Inner projections for two electrons on a 4-sphere

Two electrons on the surface of a 4-sphere in ℝ⁵ have H = −½(∇₁² + ∇₂²) + V, with V = 10/r along the chord r, for unit radius. For a radius of 10 bohr the energy is E/100 hartree. E is the lowest level of symmetry ¹Fᵉ, whose states are functions of r times (ζ₁z₂ − ζ₂z₁)(ζ₁² − ζ₂²), with ζ = x + iy.

Bounds are rounded outwards (lower ones down, upper ones up). Gaps come from the printed numbers.

Write the state as f(r) times the free state with orbital momenta 1 and 3. On f, H = 11 + K + V, and means ⟨…⟩ have the weight r⁷(4 − r²)³ on [0, 2]. Here Krᵏ = ¼k(k + 14) rᵏ − k(k + 6) rᵏ⁻², so Kr = −7/r + (15/4)r and Kr² = −16 + 8r². Its levels are 0, 8, 18, … ⟨Krᵏ⟩ = 0 and ⟨r⟩ = 1792/1287 give ⟨r⁻¹⟩ = 320/429, ⟨r²⟩ = 2, ⟨r³⟩ = 7168/2431, ⟨r⁴⟩ = 40/9 and ⟨r⁵⟩ = 28672/4199.

Schwarz's inequality gives V ≥ |g⟩⟨g|/⟨g²/V⟩ for any g. Choosing g = (K − ε)f makes this weaker repulsion solvable: it lifts as many of K's levels above ε as the quadratic form G = ⟨fg⟩ + ⟨g²/V⟩ has negative directions. Try f = 1 + (10/7)r, with Kf = −10/r + (75/14)r and 1/V = r/10:
⟨f²⟩ = ⟨1 + (20/7)r + (100/49)r²⟩ = 1 + 5120/1287 + 200/49 = 571343/63063
⟨f Kf⟩ = ⟨−10/r − 100/7 + (75/14)r + (375/49)r²⟩ = −3200/429 − 100/7 + 3200/429 + 750/49 = 50/49
⟨rf²⟩ = ⟨r + (20/7)r² + (100/49)r³⟩ = 1792/1287 + 40/7 + 102400/17017 = 2008/153
⟨rf Kf⟩ = ⟨−10 − (100/7)r + (75/14)r² + (375/49)r³⟩ = −10 − 25600/1287 + 75/7 + 384000/17017 = 518995/153153
⟨r(Kf)²⟩ = ⟨100/r − (750/7)r + (5625/196)r³⟩ = 32000/429 − 64000/429 + 1440000/17017 = 512000/51051.
So G ≈ 2.0233 − 9.7376ε + 1.3124ε², negative from 0.214 to 7.206. Hence E − 11 ≥ 7.205. This f has the exact cusp, so (K + V)f = 100/7 + (75/14)r, with mean 7.22604 and variance 0.169. Temple's bound with the free level 8 is 7.007.

At ε = 7.207, one level must be lifted:
f = 1 + 1.5r + 0.4r²
g = −10.5/r − 13.607 − 5.1855r + 0.3172r²
⟨fg⟩ ≈ ⟨−10.5/r − 29.357 − 29.796r − 12.90385r² − 1.5984r³ + 0.12688r⁴⟩ ≈ −108.633
⟨g²/V⟩ ≈ ⟨11.025/r + 28.5747 + 29.40459r + 13.4457r² + 1.825713r³ − 0.3289681r⁴ + 0.01006158r⁵⟩ ≈ 108.622.
G ≈ −0.011 < 0, so E − 11 ≥ 7.207. Bazley's projection on 1, 2, 4, 8 and 16 of K's eigenfunctions gives 7.181, 7.2043, 7.20748, 7.2077128 and 7.20772126.

Building f from the first n of 1, r, r², …, with Rayleigh–Ritz in the same, encloses E − 11. Gaps are relative to V's shift of this level, about 7.21.
n | lower | upper | gap | time
2 | 7.2064 | 7.2091 | 0.037% | 9 ms
3 | 7.20772103 | 7.20772161 | 8.0×10⁻⁶% | 9 ms
4 | 7.2077214384 | 7.2077214410 | 3.6×10⁻⁸% | 10 ms
So 18.2077214384 ≤ E ≤ 18.2077214410.